Local energies for a lattice exciton on a square antiprism

The bonds ⟨ij⟩ are 1–2, 1–3, 1–7, 1–8, 2–3, 2–4, 2–8, 3–4, 3–5, 4–5, 4–6, 5–6, 5–7, 6–7, 6–8, 7–8. An electron hops with amplitude −t and a hole with −t′. They have energy U on the same site and V on bonded sites. Enclose the lowest eigenvalue E₀ for
  (a) t = 2; t′ = 2; U = −3; V = −1
  (b) t = 2 on 1–2, 1–8, 2–3, 3–4, 4–5, 5–6, 6–7, 7–8 and 1 elsewhere; t′ = 4 on 1–2, 1–8, 2–3, 3–4, 4–5, 5–6, 6–7, 7–8 and 1 elsewhere; U = −12; V = −2
  (c) t = 1 on 1–2, 1–8, 2–3, 3–4, 4–5, 5–6, 6–7, 7–8 and 3 elsewhere; t′ = 1; U = −12; V = 0

Bounds are rounded outwards (lower ones down, upper ones up). Percentages come from the rounded numbers as printed.

(a) Let ψ depend on the particles' sites, in the order named. No off-diagonal element is positive, so by Perron–Frobenius some ground state is nonnegative and has every symmetry. Up to the site permutations (1 2 3 4 5 6 7 8) and (1 3)(4 8)(5 7), the amplitudes (with their weights) are ψ₁ on [1,1] (8), ψ₂ on [1,2] (16), ψ₃ on [1,3] (16), ψ₄ on [1,4] (16), ψ₅ on [1,5] (8). The weight w counts the configurations that share an amplitude. H is symmetric for the squared norm Σ wψ², and ⟨H⟩ = Σ wψ(Hψ)/Σ wψ². On the amplitudes, H acts as
  (Hψ)₁ = −3ψ₁ − 8ψ₂ − 8ψ₃
  (Hψ)₂ = −4ψ₁ − 5ψ₂ − 4ψ₃ − 4ψ₄
  (Hψ)₃ = −4ψ₁ − 4ψ₂ − ψ₃ − 4ψ₄ − 4ψ₅
  (Hψ)₄ = −4ψ₂ − 4ψ₃ − 4ψ₄ − 4ψ₅
  (Hψ)₅ = −8ψ₃ − 8ψ₄
The row sums are −19, −17, −17, −16, −16, so E₀ ≥ −19 (Gershgorin).

For any positive ψ, the lowest level is a weighted average of the entry-by-entry ratios Hψ/ψ, as the overlap of ψ with that nonnegative ground state shows. So the least ratio is a lower bound (Barta), while ⟨H⟩ is an upper bound. ψ = (6, 5, 5, 5, 5) gives Hψ = (−98, −89, −89, −80, −80), with ratios of about −16.33, −17.8, −17.8, −16, −16. The least gives E₀ ≥ −89/5 = −17.8, and ⟨H⟩ = (−4704 − 7120 − 7120 − 6400 − 3200)/(288 + 400 + 400 + 400 + 200) = −3568/211 ≤ −16.9099.

ψ = (9, 8, 8, 7, 7) gives Hψ = (−155, −136, −132, −120, −120), with ratios of about −17.22, −17, −16.5, −17.14, −17.14. The least gives E₀ ≥ −155/9 ≥ −17.2223, and ⟨H⟩ = (−11160 − 17408 − 16896 − 13440 − 6720)/(648 + 1024 + 1024 + 784 + 392) = −8203/484 ≤ −16.9483.

ψ = (36, 32, 31, 28, 28) gives Hψ = (−612, −540, −527, −476, −472), with ratios of about −17, −16.875, −17, −17, −16.86. The least gives E₀ ≥ −17, and ⟨H⟩ = (−176256 − 276480 − 261392 − 213248 − 105728)/(10368 + 16384 + 15376 + 12544 + 6272) ≤ −16.9516.

Hence −17 ≤ E₀ ≤ −16.9516, a gap of 0.35% of the trial energy's depth below the best unsymmetrized configuration (at −3). Numerically (uncertified) E₀ ≈ −16.9519, so the lower bound has over 99% of the slack.

(b) Now
  (Hψ)₁ = −12ψ₁ − 12ψ₂ − 4ψ₃
  (Hψ)₂ = −6ψ₁ − 4ψ₂ − 6ψ₃ − 2ψ₄
  (Hψ)₃ = −2ψ₁ − 6ψ₂ − 2ψ₃ − 6ψ₄ − 2ψ₅
  (Hψ)₄ = −2ψ₂ − 6ψ₃ − 2ψ₄ − 6ψ₅
  (Hψ)₅ = −4ψ₃ − 12ψ₄
The row sums are −28, −18, −18, −16, −16, so E₀ ≥ −28.

ψ = (5, 3, 3, 2, 2) gives Hψ = (−108, −64, −50, −40, −36), with ratios of about −21.6, −21.33, −16.67, −20, −18. The least gives E₀ ≥ −108/5 = −21.6, and ⟨H⟩ = (−4320 − 3072 − 2400 − 1280 − 576)/(200 + 144 + 144 + 64 + 32) = −1456/73 ≤ −19.9452.

ψ = (16, 9, 7, 5, 5) gives Hψ = (−328, −184, −140, −100, −88), with ratios of about −20.5, −20.44, −20, −20, −17.6. The least gives E₀ ≥ −41/2 = −20.5, and ⟨H⟩ = (−41984 − 26496 − 15680 − 8000 − 3520)/(2048 + 1296 + 784 + 400 + 200) ≤ −20.2368.

ψ = (63, 35, 26, 18, 16) gives Hψ = (−1280, −710, −528, −358, −320), with ratios of about −20.32, −20.29, −20.31, −19.89, −20. The least gives E₀ ≥ −1280/63 ≥ −20.3175, and ⟨H⟩ = (−645120 − 397600 − 219648 − 103104 − 40960)/(31752 + 19600 + 10816 + 5184 + 2048) ≤ −20.2655.

Hence −20.3175 ≤ E₀ ≤ −20.2655, a gap of 0.63% of the trial energy's depth below the best unsymmetrized configuration (at −12). Numerically E₀ ≈ −20.2670, so the lower bound has 97% of the slack.

(c) Now
  (Hψ)₁ = −12ψ₁ − 4ψ₂ − 8ψ₃
  (Hψ)₂ = −2ψ₁ − 4ψ₂ − 2ψ₃ − 4ψ₄
  (Hψ)₃ = −4ψ₁ − 2ψ₂ − 2ψ₄ − 4ψ₅
  (Hψ)₄ = −4ψ₂ − 2ψ₃ − 4ψ₄ − 2ψ₅
  (Hψ)₅ = −8ψ₃ − 4ψ₄
The row sums are −24, −12, −12, −12, −12, so E₀ ≥ −24.

ψ = (6, 2, 3, 2, 2) gives Hψ = (−104, −34, −40, −26, −32), with ratios of about −17.33, −17, −13.33, −13, −16. The least gives E₀ ≥ −52/3 ≥ −17.3334, and ⟨H⟩ = (−4992 − 1088 − 1920 − 832 − 512)/(288 + 64 + 144 + 64 + 32) = −584/37 ≤ −15.7837.

ψ = (16, 5, 6, 4, 4) gives Hψ = (−260, −80, −98, −56, −64), with ratios of about −16.25, −16, −16.33, −14, −16. The least gives E₀ ≥ −49/3 ≥ −16.3334, and ⟨H⟩ = (−33280 − 6400 − 9408 − 3584 − 2048)/(2048 + 400 + 576 + 256 + 128) = −1140/71 ≤ −16.0563.

ψ = (82, 24, 30, 16, 19) gives Hψ = (−1320, −384, −484, −258, −304), with ratios of about −16.10, −16, −16.13, −16.125, −16. The least gives E₀ ≥ −242/15 ≥ −16.1334, and ⟨H⟩ = (−865920 − 147456 − 232320 − 66048 − 46208)/(53792 + 9216 + 14400 + 4096 + 2888) ≤ −16.0910.

Hence −16.1334 ≤ E₀ ≤ −16.0910, a gap of 1.0% of the trial energy's depth below the best unsymmetrized configuration (at −12). Numerically E₀ ≈ −16.0911, so the lower bound has over 99% of the slack.